A sum of squares for two coupled anharmonic coordinates

(a) A particle in two dimensions has H = −∇² + V with V = x⁴ + x²y²/4 + 4y⁴ (ħ²/2m = 1). E₀ is its lowest energy. Enclose E₀ between a sum of squares and a Gaussian.
(b) As in (a), with V = 2x⁴ + x²y²/4 + 4y⁴.

Bounds are rounded outwards (lower ones down, upper ones up). Gaps and percentages come from the rounded numbers as printed.

(a) For any real vector field W, H = ΣAᵢ†Aᵢ + U with Aᵢ = ∂ᵢ + Wᵢ and U = V + div W − |W|². So E₀ ≥ min U.

W = (x, y) has div W = 2 and |W|² = x² + y², so
  U = x⁴ + x²y²/4 + 4y⁴ − x² − y² + 2
    = (x² + y²/8 − 1/2)² + (255/64)(y² − 28/255)² + 434/255
and E₀ ≥ 434/255 > 1.70.

W = (x, 3y/2) has div W = 5/2 and |W|² = x² + 9y²/4, so
  U = x⁴ + x²y²/4 + 4y⁴ − x² − 9y²/4 + 5/2
    = (x² + y²/8 − 1/2)² + (255/64)(y² − 4/15)² + 59/30
and E₀ ≥ 59/30 > 1.96.

Upper bound. Let ψ² be Gaussian with variances (α, β) and mean 0, so that its kinetic energy is 1/(4α) + 1/(4β). Here ⟨V⟩ = 3α² + αβ/4 + 12β². With α = 2/5 and β = 1/5, E₀ ≤ (5/8 + 5/4) + (12/25 + 1/50 + 12/25) = 571/200 < 2.86.

So 1.96 ≤ E₀ ≤ 2.86, a gap of 33% of the zero-point energy. Numerically (uncertified) E₀ ≈ 2.764. On the same scale the lower bounds 1.70 and 1.96 miss it by 38% and 29%, and the upper by 3.5%.

(b) W = (3x/2, 3y/2) has div W = 3 and |W|² = 9x²/4 + 9y²/4, so
  U = 2x⁴ + x²y²/4 + 4y⁴ − 9x²/4 − 9y²/4 + 3
    = 2(x² + y²/16 − 9/16)² + (511/128)(y² − 135/511)² + 4269/2044
and E₀ ≥ 4269/2044 > 2.08.

Upper bound. Here ⟨V⟩ = 6α² + αβ/4 + 12β². With α = 1/4 and β = 1/4, E₀ ≤ (1 + 1) + (3/8 + 1/64 + 3/4) = 201/64 < 3.15.

So 2.08 ≤ E₀ ≤ 3.15, a gap of 35% of the zero-point energy. Numerically (uncertified) E₀ ≈ 3.035. On the same scale the lower bound misses it by 31%, and the upper by 3.8%.